An exciton in a polarizable monolayer in a magnetic field

The Rytova–Keldysh attraction with screening length r₀ = 25 is v = ∫₀^∞ e^(−t) dt/√(r² + 625t²). In excitonic units the relative motion in the continuum plane has H = −½∇² + V, with V = −v + 0.0000125r² for equal masses and zero pseudomomentum in a field B = 0.01. Enclose E, the lowest level with angular momentum m = 2.

Bounds are rounded outwards (lower ones down, upper ones up), and coefficients so as to lower each tangent and raise the parabola. Gaps and percentages come from the printed numbers.

On radial functions, with measure r dr, H = −½(d²/dr² + (1/r)d/dr) + 2/r² + V. Near 0, v ≈ 0.04 ln(28.07/r) + 0.0016r, and far out v ≈ 1/r − 625/r³. Since V ≥ −1/r, the Coulomb level with no nodes, n = 5/2, gives E ≥ −1²/(2·2.5²) = −2/25. V is convex in 1/r, so it lies above its tangent at r = 14, −0.01001 − 0.4456/r. Hence E ≥ −0.01001 − 0.4456²/(2·2.5²) ≥ −0.0259. V is concave in r², so it lies below the parabola −0.05363 + 0.00006281r² that touches at r = 16. Its frequency is ω = √0.00012562, so E ≤ −0.05363 + 3ω ≤ −0.02.

The positive function ψ = r² (r + 35)^(13.3) exp(−0.444r) has
  Hψ/ψ = V − 0.098568 + 0.16/r + 6.8552/(r + 35) − 81.795/(r + 35)².
Interval arithmetic shows that this exceeds −0.0233 everywhere, so by Barta's theorem E does too.
Some values, each from the unrounded v:
r | r·v | V | tangent | parabola | Hψ/ψ
0.5 | 0.0809 | −0.162 | −0.901 | −0.0536 | 0.188
2 | 0.217 | −0.109 | −0.233 | −0.0534 | −0.00162
4 | 0.334 | −0.0834 | −0.121 | −0.0526 | −0.0199
8 | 0.485 | −0.0598 | −0.0657 | −0.0496 | −0.0232
10 | 0.538 | −0.0525 | −0.0546 | −0.0473 | −0.0232
20 | 0.705 | −0.0302 | −0.0323 | −0.0285 | −0.0232
40 | 0.846 | −0.00115 | −0.0212 | 0.0469 | −0.0189
80 | 0.937 | 0.0683 | −0.0156 | 0.348 | 0.0251

Temple's E ≥ ⟨H⟩ − variance/(ρ − ⟨H⟩) needs a floor ρ under all but one level of m = 2. The tangent at r = 19, with n = 7/2, gives 0.00126 − 0.6311²/(2·3.5²) ≥ −0.015. That is used as ρ. The trial φ = r² (1 + 0.23r)exp(−0.23r) has Hφ = r² (0.1587 − 0.0060835r)exp(−0.23r) + Vφ, so ⟨H⟩ ≈ 0.0158700 − 0.0426235 + 0.0038280 = −0.0229255, the first term being kinetic, with variance 4.83e-6. Subtracting 4.83e-6/0.00793 gives E ≥ −0.02354.

Lehmann's and Ritz's bounds from r² (1 + αr)exp(−αr), with a geometric sequence of α chosen afresh in each row. The moments (uncertified) are Ritz's, and the variance is that of the mixture with the highest Temple bound. Gaps are relative to the last ⟨v⟩.
functions | first α | ratio | ⟨r⟩ | ⟨v⟩ | variance | lower | upper | gap/⟨v⟩ | seconds, given the α
1 | 0.23 | – | 16.4 | 0.0426 | 4.8e-6 | −0.02354 | −0.02292 | 0.014 | 0.007
2 | 0.24 | 1.5 | 16.2 | 0.0427 | 2.0e-6 | −0.02326 | −0.02301 | 0.0058 | 0.009
3 | 0.28 | 1.2 | 15.9 | 0.0431 | 2.8e-7 | −0.023120 | −0.023084 | 8.3e-4 | 0.009
5 | 0.2 | 1.3 | 15.8 | 0.0432 | 4.4e-8 | −0.0230966 | −0.0230912 | 1.3e-4 | 0.01
8 | 0.2 | 1.2 | 15.8 | 0.0432 | 2.6e-9 | −0.02309216 | −0.02309186 | 6.9e-6 | 0.02
12 | 0.2 | 1.2 | 15.8 | 0.0432 | 7.0e-11 | −0.0230918837 | −0.0230918750 | 2.0e-7 | 0.03

So −0.0230918837 ≤ E ≤ −0.0230918750. Half of the variance comes from r < 26 with one function, and from r < 52 with 12. Relative to ⟨v⟩, the earlier lower bounds fall short of the best upper one by 132% (Coulomb), 6.5% (tangent) and 0.48% (Barta).

Varying r₀:
r₀ | tangent | parabola | lower | upper
8.75 | −0.04582 | −0.0352 | −0.042493 | −0.042492
17.5 | −0.03236 | −0.0251 | −0.029371 | −0.029370
25 | −0.0259 | −0.02 | −0.023092 | −0.023091
35 | −0.02038 | −0.01533 | −0.017610 | −0.017608
70 | −0.01044 | −0.00666 | −0.007862 | −0.007861